Inner projections for a two-electron quantum dot

Two electrons in ℝ² have H = ½(p₁² + p₂² + r₁² + r₂²) + V in oscillator units, with V = 3/r at distance r. In effective atomic units that is ω = 1/9. E is the lowest level with relative angular momentum 2 (a singlet) and an unexcited centre of mass.

Bounds are rounded outwards (lower ones down, upper ones up). Gaps come from the printed numbers.

Write the state as f(r) times the free r² exp(−r²/4). On f, H = 4 + K + V, and means ⟨…⟩ have the weight r⁵ exp(−r²/2). Here Krᵏ = k rᵏ − k(k + 4) rᵏ⁻², so Kr = −5/r + r and Kr² = −12 + 2r². Its levels are 0, 2, 4, … ⟨Krᵏ⟩ = 0 and ⟨r⟩ = μ = (15/8)√(π/2) ≈ 2.349964 give ⟨r⁻¹⟩ = (1/5)μ, ⟨r²⟩ = 6, ⟨r³⟩ = 7μ, ⟨r⁴⟩ = 48 and ⟨r⁵⟩ = 63μ.

Schwarz's inequality gives V ≥ |g⟩⟨g|/⟨g²/V⟩ for any g. Choosing g = (K − ε)f makes this weaker repulsion solvable: it lifts as many of K's levels above ε as the quadratic form G = ⟨fg⟩ + ⟨g²/V⟩ has negative directions. Try f = 1 + (3/5)r, with Kf = −3/r + (3/5)r and 1/V = r/3:
⟨f²⟩ = ⟨1 + (6/5)r + (9/25)r²⟩ = 1 + (6/5)μ + 54/25 = 79/25 + (6/5)μ
⟨f Kf⟩ = ⟨−3/r − 9/5 + (3/5)r + (9/25)r²⟩ = −(3/5)μ − 9/5 + (3/5)μ + 54/25 = 9/25
⟨rf²⟩ = ⟨r + (6/5)r² + (9/25)r³⟩ = μ + 36/5 + (63/25)μ = 36/5 + (88/25)μ
⟨rf Kf⟩ = ⟨−3 − (9/5)r + (3/5)r² + (9/25)r³⟩ = −3 − (9/5)μ + 18/5 + (63/25)μ = 3/5 + (18/25)μ
⟨r(Kf)²⟩ = ⟨9/r − (18/5)r + (9/25)r³⟩ = (9/5)μ − (18/5)μ + (63/25)μ = (18/25)μ.
So G ≈ 0.92399 − 7.5079ε + 5.1573ε², negative from 0.136 to 1.320. Hence E − 4 ≥ 1.320. This f has the exact cusp, so (K + V)f = 9/5 + (3/5)r, with mean 1.32241 and variance 0.00308. Temple's bound with the free level 2 is 1.317.

At ε = 1.32, one level must be lifted:
f = 1 + 0.63r + 0.026r²
g = −3.15/r − 1.632 − 0.2016r + 0.01768r²
⟨fg⟩ ≈ ⟨−3.15/r − 3.6165 − 1.31166r − 0.15176r² + 0.0058968r³ + 0.00045968r⁴⟩ ≈ −8.97083
⟨g²/V⟩ ≈ ⟨3.3075/r + 3.4272 + 1.311168r + 0.1822128r² − 0.00568832r³ − 0.002376192r⁴ + 0.0001041941r⁵⟩ ≈ 8.96397.
G ≈ −0.00686 < 0, so E − 4 ≥ 1.32. Bazley's projection on 1, 2, 4, 8 and 16 of K's eigenfunctions gives 1.276, 1.3118, 1.3189, 1.32055 and 1.320877.

Building f from the first n of 1, r, r², …, with Rayleigh–Ritz in the same, encloses E − 4. Gaps are relative to V's shift of this level, about 1.32.
n | lower | upper | gap | time
2 | 1.32059 | 1.32113 | 0.041% | 8 ms
3 | 1.3209491 | 1.3209529 | 0.00029% | 9 ms
4 | 1.320952029 | 1.320952110 | 6.1×10⁻⁶% | 10 ms
So 5.320952029 ≤ E ≤ 5.320952110.